Lower bounds from smaller clusters, for a negative biexciton with hole mass 1 and electron masses 5, 5 and 1.5 in a plane

Five point charges move in a continuous plane, with H = Σ pᵢ²/2mᵢ + Σᵢ<ⱼ qᵢqⱼ/rᵢⱼ and ħ = 1. Particles 1 to 5 have charges −1, −1, −1, +1, +1 and masses 5, 5, 1.5, 1, 1. E is the bottom of the spectrum, at zero total momentum, with identical particles symmetric in space. Labels such as 14 name groups of particles. Bound E by splitting H.

Bounds are rounded outwards (lower ones down, upper ones up). Gaps, and percentages of them, come from the printed numbers.

If H is split into pieces, E is at least the sum of their ground energies. An attraction −g/r with kinetic energy νk²/2, where the momentum k is conjugate to the separation, has the ground energy −2g²/ν. An isolated pair has ν = 1/mᵢ + 1/mⱼ:
attracting pairs | g | ν | energy alone
14, 15, 24, 25 | 1 | 1.2 | −5/3
34, 35 | 1 | 5/3 | −1.2

Drop the repulsions (12, 13, 23, 45) and divide each particle's kinetic energy equally among its attractions. Rounded down, the pairs get ν₁₄ = ν₁₅ = ν₂₄ = ν₂₅ = 13/30; ν₃₄ = ν₃₅ = 2/3, so E ≥ −2[4 × 1/(13/30) + 2 × 1/(2/3)] ≥ −24.462. Better, particle 1 gives 0.5 to 14 and 0.5 to 15; 2 gives 0.5 to 24 and 0.5 to 25; 3 gives 0.5 to 34 and 0.5 to 35; 4 gives 0.41 to 14, 0.41 to 24 and 0.18 to 34; 5 gives 0.41 to 15, 0.41 to 25 and 0.18 to 35. Then ν₁₄ = ν₁₅ = ν₂₄ = ν₂₅ = 0.51; ν₃₄ = ν₃₅ = 0.5133, and E ≥ −2[4 × 1/0.51 + 2 × 1/0.5133] ≥ −23.479.

At zero total momentum p₁ can be eliminated, and any combination Σcₙpₙ with cⱼ − cᵢ = 1 (and c₁ = 0) is conjugate to the separation of i and j. A semidefinite program picks
k₁₄ = 0.374p₂ + 0.395p₃ + p₄ + 0.257p₅, ν₁₄ = 0.714
k₁₅ = 0.374p₂ + 0.395p₃ + 0.257p₄ + p₅, ν₁₅ = 0.714
k₂₄ = −0.374p₂ + 0.021p₃ + 0.626p₄ − 0.117p₅, ν₂₄ = 0.714
k₂₅ = −0.374p₂ + 0.021p₃ − 0.117p₄ + 0.626p₅, ν₂₅ = 0.714
k₃₄ = −0.603p₃ + 0.397p₄ − 0.091p₅, ν₃₄ = 0.882
k₃₅ = −0.603p₃ − 0.091p₄ + 0.397p₅, ν₃₅ = 0.882
To three decimals, Σνk² is 0.399p₂² + 0.865p₃² + 1.197p₄² + 1.197p₅² + 0.399p₂·p₃ + 0.399p₂·p₄ + 0.399p₂·p₅ + 0.399p₃·p₄ + 0.399p₃·p₅ + 0.397p₄·p₅, and twice the kinetic energy is 0.4p₂² + 0.867p₃² + 1.2p₄² + 1.2p₅² + 0.4p₂·p₃ + 0.4p₂·p₄ + 0.4p₂·p₅ + 0.4p₃·p₄ + 0.4p₃·p₅ + 0.4p₄·p₅. Unrounded, the latter minus the former is positive semidefinite. So E ≥ −2[4 × 1/0.714 + 2 × 1/0.882] ≥ −15.740.

A triple can also keep part of a repulsion. Each takes a positive part of the kinetic form, which fixes its three ν (rounded here, with their shares of the isolated values; the rest of each is spent in triples that lack that pair). Its energy is at least inf (hφ)/φ for its Hamiltonian h and any φ > 0 (Barta). Here log φ is a polynomial of 255 terms in compactified distances, and Bernstein expansions verify the infimum. With optimized shares:
145 (and likewise 245): potential −0.3/r₁₄ − 0.3/r₁₅ + 0.405/r₄₅, with ν₁₄ = 0.2653 (22%), ν₁₅ = 0.2653 (22%), ν₄₅ = 0.0574 (2.9%). Its pair 14 alone would have −0.6785, and the triple is above −0.6868.
345: potential −0.15/r₃₄ − 0.15/r₃₅ + 0.19/r₄₅, with ν₃₄ = 0.2210 (13%), ν₃₅ = 0.2210 (13%), ν₄₅ = 0.0090 (0.45%). Its pair 34 alone would have −0.2036, and the triple is above −0.2266.
124 (and likewise 125): potential −0.38/r₁₄ − 0.38/r₂₄ + 0.5/r₁₂, with ν₁₄ = 0.3968 (33%), ν₂₄ = 0.3968 (33%), ν₁₂ = 0.0165 (4.1%). Its pair 14 alone would have −0.7278, and the triple is above −0.7868.
134 (and likewise 135, 234, 235): potential −0.32/r₁₄ − 0.425/r₃₄ + 0.5/r₁₃, with ν₁₄ = 0.3172 (26%), ν₃₄ = 0.5322 (32%), ν₁₃ = 0.0728 (8.4%). Its pair 34 alone would have −0.6788, and the triple is above −0.6866.
So E ≥ −2 × 0.6868 − 0.2266 − 2 × 0.7868 − 4 × 0.6866 ≥ −5.921.

From above, 300 correlated Gaussians give E ≤ −3.934, in ball arithmetic. Relative to that energy:
pieces | E ≥ | gap | seconds
pairs, equal shares | −24.462 | 522% | –
pairs, tuned shares | −23.479 | 497% | –
pairs, mixed momenta | −15.740 | 300% | 0.02
triples | −5.921 | 51% | 170
Thus −5.921 ≤ E ≤ −3.934, from the row for triples. Triples close 83% of the gap that pairs leave.

The rest is uncertified. The triples' own trial energies add up to −5.862, so up to about 3.0% of their gap comes from bounding them, and the rest from the splitting. With the repulsions dropped, the best triples would give about −14.8. In the Gaussian state the repulsion is 1.46 (12), 1.90 (13, 23) and 1.48 (45), or 41% of the pairs' gap of 11.806. Each triple's mean in that state exceeds its bound. The last column is the loss, relative to |E|, of the best splitting without that triple and its copies.
triple | mean | excess, over all copies | loss without it
145 (×2) | −0.4311 | 0.5114 | 21%
345 | −0.0261 | 0.2005 | 1.1%
124 (×2) | −0.5922 | 0.3892 | 44%
134 (×4) | −0.4655 | 0.8844 | 69%

The relaxations' optimal ⟨1/r⟩, beside the Gaussian state's:
pairs | coupling | pairs' optimum | triples' optimum | Gaussians
12 | +1 | dropped | 1.2 | 1.46
13, 23 | +1 | dropped | 0.82 | 0.950
14, 15, 24, 25 | −1 | 5.60 | 2.8 | 2.49
34, 35 | −1 | 4.54 | 2.1 | 1.37
45 | +1 | dropped | 0.83 | 1.48